An electron in a fourfold-symmetric island with 9 facets

In nm, the crystal is cut out by z ≥ 0, x ≤ 3 and x + z ≤ 5, with their images under x → −x, y → −y and x ↔ y. Bound the lowest eigenvalue λ of the continuum −∇² with hard walls, and the confinement energy 38.1λ/m meV for an effective mass of m = 0.13 electron masses.

Bounds are rounded outwards (lower ones down, upper ones up). Gaps, percentages and energies in meV come from the printed bounds.

facet | copies | corners | area | distance from (0, 0, 2) | copies×area/distance
z = 0 | 1 | (−3, −3, 0), (3, −3, 0), (3, 3, 0), (−3, 3, 0) | 36 | 2 | 18
x = 3 | 4 | (3, −3, 0), (3, 3, 0), (3, 3, 2), (3, −3, 2) | 12 | 3 | 16
x + z = 5 | 4 | (3, −3, 2), (3, 3, 2), (0, 0, 5) | 9√2 | 3√2/2 | 24

The volume is 24 + 48 + 36 = 108, and a ball of that volume has a lower level (Faber–Krahn), so λ ≥ 1.130. A trial state that is constant on scaled copies of the surface gives λ ≤ π²Σ(area/distance)/(3×volume) ≈ π²×58.000/(3×108.00), at most 1.767.

The section at height z has the area S = 36 for 0 ≤ z ≤ 2 and 100 − 40z + 4z² for 2 ≤ z ≤ 5. By Faber–Krahn in the plane it costs at least V = (2.4048255…)²π/S, so the lowest level of −f″ + Vf is a lower bound. With each slab's least V, integrate −f″ + Vf = 1.19f downwards from f(5) = 0:

down to z | largest S | V ≥ | −f′/f
4.75 | 0.2500 | 72.6 | 8.70
4.5 | 1.000 | 18.1 | 4.51
4.25 | 2.250 | 8.07 | 3.03
4 | 4.000 | 4.54 | 2.23
3.75 | 6.250 | 2.90 | 1.72
3.5 | 9.000 | 2.01 | 1.35
3.25 | 12.25 | 1.48 | 1.06
3 | 16.00 | 1.13 | 0.829
2.75 | 20.25 | 0.897 | 0.625
2.5 | 25.00 | 0.726 | 0.439
2.25 | 30.25 | 0.600 | 0.260
2 | 36.00 | 0.504 | 0.081
1.75 | 36.00 | 0.504 | −0.091
1.5 | 36.00 | 0.504 | −0.271
1.25 | 36.00 | 0.504 | −0.478
1 | 36.00 | 0.504 | −0.742
0.75 | 36.00 | 0.504 | −1.13
0.5 | 36.00 | 0.504 | −1.83
0.25 | 36.00 | 0.504 | −3.73
0 | 36.00 | 0.504 | −71

With no node, λ ≥ 1.19. Among states even under x → −x and y → −y, Liu's Crouzeix–Raviart bound (8680 faces) puts the first two levels above 1.29 and 2.69. Given the second, Lehmann–Goerisch turns each Ritz upper bound into a lower one, here with polynomials on 48 tetrahedra:

degree | functions | lower | upper | gap/upper | time
2 | 62 | 1.370 | 1.462 | 6.3% | 20 ms
3 | 210 | 1.4147 | 1.4182 | 0.25% | 50 ms
4 | 500 | 1.41639 | 1.41678 | 0.028% | 90 ms
6 | 1698 | 1.416601 | 1.416651 | 0.0035% | 0.5 s

With 1.416601 ≤ λ ≤ 1.416651, the energy is 415.173 to 415.188 meV, of which Faber–Krahn proves 80% and the slices 84%. The lowest level that is odd under x → −x lies in [2.4422, 2.4438], by the same method, so it is 300.56 to 301.05 meV higher.